Lowest level of a polyomino of 16 squares with free and hard walls

A · · · ·
B C D E F
G H I J K
L M N O P

In the union of these 16 unit squares, a particle has the energy ∫|∇ψ|² + ∮αψ², so that ∂ψ/∂n + αψ = 0 on the boundary. Here α = ∞ (hard, ψ = 0) along the left of ABGL; and α = 0 (free, or Neumann) on every other wall. Bound the lowest eigenvalue λ, in the continuum. How does λ respond to a change of one wall?

Bounds are rounded outwards (lower ones down, upper ones up). Gaps come from the printed bounds.

Along a straight run of squares, the energy per unit probability is at least the lowest level of an interval with the same length and end coefficients.

direction | runs | length | α at the ends | level ≥
along x | A | 1 | 0, ∞ | 2.4674
along x | BCDEF, GHIJK, LMNOP | 5 | 0, ∞ | 0.0986
along y | ABGL | 4 | 0, 0 | 0
along y | CHM, DIN, EJO, FKP | 3 | 0, 0 | 0

No square's two runs are cheaper than B's, so slicing gives λ ≥ 0.0986.

From above, try a piecewise bilinear ψ with these corner values:

 0  1  ·  ·  ·  ·
 0  4 11 16 19 20
 0  6 11 16 19 20
 0  6 12 16 19 20
 0  6 12 16 19 20

Summed over A to P, ∫|∇ψ|² = (60 + 160 + 226 + 150 + 54 + 6 + 216 + 184 + 124 + 54 + 6 + 216 + 216 + 96 + 54 + 6)/6 = 914/3 and ∫ψ² = (84 + 304 + 2416 + 6636 + 11052 + 13692 + 432 + 2848 + 6868 + 11052 + 13692 + 432 + 3024 + 7104 + 11052 + 13692)/36 = 26095/9. So λ ≤ 2742/26095 ≤ 0.1051.

Hersch's method gives each shared edge its own number p, and adds p∫ψ² over that edge to the energy on one side and −p∫ψ² on the other, which changes nothing in total. Each square then separates into intervals with these Robin coefficients at their ends (α at walls), and λ is at least the lowest square's level. The table gives each interval's two coefficients and its ground state, with rounded constants and coordinates measured within the square, and adds up the exact levels, each rounded down.

square | x ends: ground state | y ends: ground state | level ≥
A | (∞, 0): sin(πx/2) | (−1.402, 0): cosh(1.54(1−y)) | 2.4674 − 2.3646 = 0.1028
B | (∞, −1.25): sinh(0.888x) | (−0.033, 1.402): cos(0.943y + 0.035) | −0.7886 + 0.8901 = 0.1015
C | (1.25, −0.47): sin(0.390x + 0.30) | (−0.049, 0): cosh(0.223(1−y)) | 0.1524 − 0.0499 = 0.1025
D | (0.47, −0.24): cos(0.330x − 0.96) | (−0.007, 0): cosh(0.0838(1−y)) | 0.1087 − 0.0071 = 0.1016
E | (0.24, −0.106): cos(0.322x − 0.64) | (−0.002, 0): cosh(0.0447(1−y)) | 0.1038 − 0.0021 = 0.1017
F | (0.106, 0): cos(0.320(1−x)) | (0, 0): 1 | 0.1023
G | (∞, −0.97): sin(0.299x) | (−0.019, 0.033): cos(0.115y + 0.16) | 0.0894 + 0.0133 = 0.1027
H | (0.97, −0.454): sin(0.254x + 0.26) | (−0.011, 0.049): cos(0.192y + 0.057) | 0.0644 + 0.0369 = 0.1013
I | (0.454, −0.237): cos(0.319x − 0.96) | (−0.007, 0.007): exp(−0.007y) | 0.1019 − 0.0001 = 0.1018
J | (0.237, −0.105): cos(0.320x − 0.64) | (−0.002, 0.002): exp(−0.002y) | 0.1025 − 0.0001 = 0.1024
K | (0.105, 0): cos(0.318(1−x)) | (0, 0): 1 | 0.1014
L | (∞, −0.972): sin(0.289x) | (0, 0.019): cos(0.137y) | 0.0835 + 0.0188 = 0.1023
M | (0.972, −0.438): sin(0.303x + 0.30) | (0, 0.011): cos(0.105y) | 0.0918 + 0.0109 = 0.1027
N | (0.438, −0.234): cos(0.308x − 0.96) | (0, 0.007): cos(0.0836y) | 0.0950 + 0.0069 = 0.1019
O | (0.234, −0.105): cos(0.316x − 0.64) | (0, 0.002): cos(0.0447y) | 0.1000 + 0.0019 = 0.1019
P | (0.105, 0): cos(0.318(1−x)) | (0, 0): 1 | 0.1014

Hence λ ≥ 0.1013, set by H. Subdividing tightens this. Each row below uses the optimal p on its grid for the lower bound, and Rayleigh–Ritz with piecewise biquadratic functions for the upper one. Graded parts grow as 1:3:5:… from both ends.

parts per side | numbers p | functions | lower | upper | gap/upper | time
1 | 23 | 74 | 0.10196 | 0.10283 | 0.85% | 9 ms
2 equal | 110 | 276 | 0.10225 | 0.10268 | 0.42% | 20 ms
4 graded | 476 | 1064 | 0.10248 | 0.10261 | 0.13% | 50 ms
8 graded | 1976 | 4176 | 0.102555 | 0.102587 | 0.031% | 0.3 s
16 graded | 8048 | 16544 | 0.1025764 | 0.1025847 | 0.0081% | 1.0 s

With a single wall changed, the same two methods give these enclosures of λ, for five of the six walls.

wall | α | lower | upper
top of CDEF | 0 → ∞ | 0.3723 | 0.3725
right of FKP | 0 → ∞ | 0.4084 | 0.4085
bottom of LMNOP | 0 → ∞ | 0.3800 | 0.3801
right of A | 0 → ∞ | 0.1066 | 0.1073
top of A | 0 → ∞ | 0.1029 | 0.1031